A renormalized lower bound for a spin-½ chain with XYY, YYX and Z terms

Each site n ∈ ℤ has a spin ½, with Pauli matrices Xₙ, Yₙ, Zₙ, and

H = Σₙ [XₙYₙ₊₁Yₙ₊₂ + YₙYₙ₊₁Xₙ₊₂ + 0.5 Zₙ].

Bound the ground-state energy per site, e, by consistent marginals that a matrix-product tensor compresses.

Bounds are rounded outwards (lower ones down, upper ones up). Gaps come from the printed numbers.

Take the matrix-product state with A(↑) = [[−5, 7], [−7, −6]] and A(↓) = [[12, 2], [−2, −3]]. On the entries 11, 12, 22 of a symmetric M, its transfer map M → ΣAMAᵀ is [[169, −22, 53], [11, −59, −48], [53, 96, 45]], with leading eigenvalue 188.28. Contracting with the left and right fixed points [[0.739, 0.018], [0.018, 0.261]] and [[0.739, −0.018], [−0.018, 0.261]] (shown rounded) gives ⟨XₙYₙ₊₁Yₙ₊₂⟩ = −0.43313, ⟨YₙYₙ₊₁Xₙ₊₂⟩ = −0.43313 and ⟨Zₙ⟩ = −0.37492, so e ≤ −1.0537. Bond dimension χ = 48 gives e ≤ −1.1667. The best product state found has −0.8246, which puts the correlation energy at about 0.3421. Gaps to −1.1667, in brackets below, are fractions of that.

Minimizing the energy over density matrices of a window whose left and right marginals agree gives e ≥ −2.062 on 3 sites (262%), −1.461 on 4 (86%), −1.259 on 5 (27%), −1.259 on 6 (27%) and −1.190 on 7 (6.8%), the last in 4 s.

Beyond six sites, keep only ω = (1⊗W⊗1)ρ(1⊗W⊗1)ᵀ, of side 4χ², where W sends the inner spins to the product of their matrices: ↑↑ → [[−24, −77], [77, −13]], ↑↓ → [[−74, −31], [−72, 4]], ↓↑ → [[−74, 72], [31, 4]], ↓↓ → [[140, 18], [−18, 5]], and so on. If R and L multiply in one more spin's matrix on the right and on the left, the next length's ω′ ⪰ 0 has tr_right ω′ = (1⊗R)ω(1⊗R)ᵀ and tr_left ω′ = (L⊗1)ω(L⊗1)ᵀ. The true state meets all these conditions whatever the tensor, so each entry below is a lower bound on e. A column ends when it stalls, closes the gap or grows costly.

sites | side of ρ | the tensor above | a χ = 3 tensor with energy −1.154 | a χ = 4 tensor with energy −1.155
8 | 256 | −1.220 (16%), 0.2 s | −1.188 (6.2%), 0.6 s | −1.187 (5.9%), 4 s
12 | 4096 | −1.219 (15%), 0.4 s | −1.180 (3.9%), 2 s | −1.178 (3.3%), 11 s
16 | 65536 | −1.219 (15%), 0.5 s | −1.179 (3.6%), 3 s | −1.1761 (2.7%), 28 s
24 | 2²⁴ | not run | −1.179 (3.6%), 5 s | −1.1761 (2.7%), 59 s

Compression leaves a gap of 0.0094 at best in this table, 2.5 times smaller than the 0.0233 of seven full sites. A random χ = 2 tensor gives −1.238 (21%) on 12 sites. Altogether −1.1761 ≤ e ≤ −1.1667. The lower bound comes from the table's entry for 24 sites and χ = 4, and the upper from the state with χ = 48, by separate certificates that are not printed.

uncertified mean | optimum on 24 sites, χ = 4 | a trial state of large χ
XₙYₙ₊₁Yₙ₊₂ | −0.4644 | −0.4520
YₙYₙ₊₁Xₙ₊₂ | −0.4644 | −0.4520
Zₙ | −0.4944 | −0.5256